The order of the levels of the hyperbolic screened Coulomb potential

In the continuum in three dimensions, H = −½∇² + V(r) in atomic units, with V(r) = −0.1/sinh(0.1r). A level's label starts with its number of radial nodes plus ℓ + 1. In what order do the lowest levels come, and how short a proof does each step have?

Bounds are rounded outwards (lower ones down, upper ones up), and each staircase's heights away from the curve that it bounds, sometimes with an extra margin. Gaps between levels come from the printed numbers.

At a fixed energy ε, w = √r times the radial function obeys w″ = Qw in the variable ln r, with Q = (ℓ + ½)² + 2r²(V − ε). By Sturm's theorem its zeros count the sector's levels below ε, and raising Q can only remove zeros. So a staircase above Q can prove that one level is below ε, and a staircase below Q that the next is above. The table lists consecutive levels from a validated integration, with the running number of states, not counting spin. It then gives the gap to the next level, between the middles of their intervals and relative to the lower one's binding energy, a separating ε, and the fewest steps found for the two staircases, with at most 60 each and round radii.

level | E between | states | gap | ε | steps
1s | −0.4976 and −0.4975 | 1 | 76% | −0.23 | 5 + 2
2p | −0.11717 and −0.11716 | 4 | 1.2% | – | none found
2s | −0.11571 and −0.11570 | 5 | 64% | −0.06 | 7 + 3
3d | −0.04120 and −0.04119 | 10 | 4.5% | – | none found
3p | −0.039354 and −0.039353 | 13 | 2.4% | – | none found
3s | −0.038420 and −0.038419 | 14 | 70% | −0.015 | 8 + 5
4f | −0.011436 and −0.011435 | 21 | 6.5% | – | none found
4d | −0.010694 and −0.010693 | 26 | 4.9% | – | none found
4p | −0.010165 and −0.010164 | 29 | – | – | –

On a step of height ±k², let a be k times its length in ln r. Then y = w′/w becomes k(y + k tanh a)/(k + y tanh a) for +k², and k(y − k tan a)/(k + y tan a) for −k². A finite first step starts w at y = k, and the last step adds a zero if it's entered with y < −k. A wall is an infinitely high step, which starts w at zero or ends the count. Each row gives the radius where a step ends, its height (proved in interval arithmetic), a, the new y and the zeros so far. The proof itself uses unrounded a and y.

For 1s < −0.23, Q = 0.25 + 0.46r² − 0.2r²/sinh(0.1r), and a staircase above Q must give at least one zero:
r | height | a | y | zeros
0.41 | 0.26 | – | 0.5099 | 0
0.94 | −0.49 | 0.5808 | 0.03415 | 0
3.3 | −1.22 | 1.387 | −5.067 | 0
6.4 | 7.13 | 1.769 | 3.224 | 1
∞ | wall | – | – | 1

For 2p > −0.23, Q = 2.25 + 0.46r² − 0.2r²/sinh(0.1r), and a staircase below Q must give no zeros:
r | height | a | y | zeros
20.5 | 0.108 | – | 0.3286 | 0
∞ | 173.559 | – | k ≈ 13.17 | 0

For 2s < −0.06, Q = 0.25 + 0.12r² − 0.2r²/sinh(0.1r), and a staircase above Q must give at least two zeros:
r | height | a | y | zeros
0.28 | 0.26 | – | 0.5099 | 0
0.63 | −0.3 | 0.4442 | 0.1727 | 0
1.1 | −0.96 | 0.5461 | −0.3818 | 0
3.9 | −1.8 | 1.698 | 3.134 | 1
9.3 | −5.53 | 2.044 | −4.817 | 1
16 | 9.42 | 1.665 | 4.251 | 2
∞ | wall | – | – | 2

For 3d > −0.06, Q = 6.25 + 0.12r² − 0.2r²/sinh(0.1r), and a staircase below Q must give no zeros:
r | height | a | y | zeros
3.4 | 0.966 | – | 0.9829 | 0
13 | −0.812 | 1.209 | −0.3597 | 0
∞ | 6.628 | – | k ≈ 2.574 | 0

For 3s < −0.015, Q = 0.25 + 0.03r² − 0.2r²/sinh(0.1r), and a staircase above Q must give at least three zeros:
r | height | a | y | zeros
0.48 | 0.3 | – | 0.5477 | 0
1.1 | −0.7 | 0.6938 | −0.09595 | 0
4.3 | −1.9 | 1.879 | 3.472 | 1
6.4 | −7.5 | 1.089 | −0.5157 | 1
19.5 | −10.4 | 3.593 | −2.253 | 2
25 | −1.6 | 0.3143 | −6.330 | 2
38 | 30.7 | 2.320 | 7.424 | 3
∞ | wall | – | – | 3

For 4f > −0.015, Q = 12.25 + 0.03r² − 0.2r²/sinh(0.1r), and a staircase below Q must give no zeros:
r | height | a | y | zeros
6 | 2.02 | – | 1.421 | 0
8.5 | −0.7 | 0.2914 | 0.7753 | 0
18.5 | −2.59 | 1.252 | −1.666 | 0
24 | 0.44 | 0.1727 | −2.721 | 0
∞ | 8.45 | – | k ≈ 2.907 | 0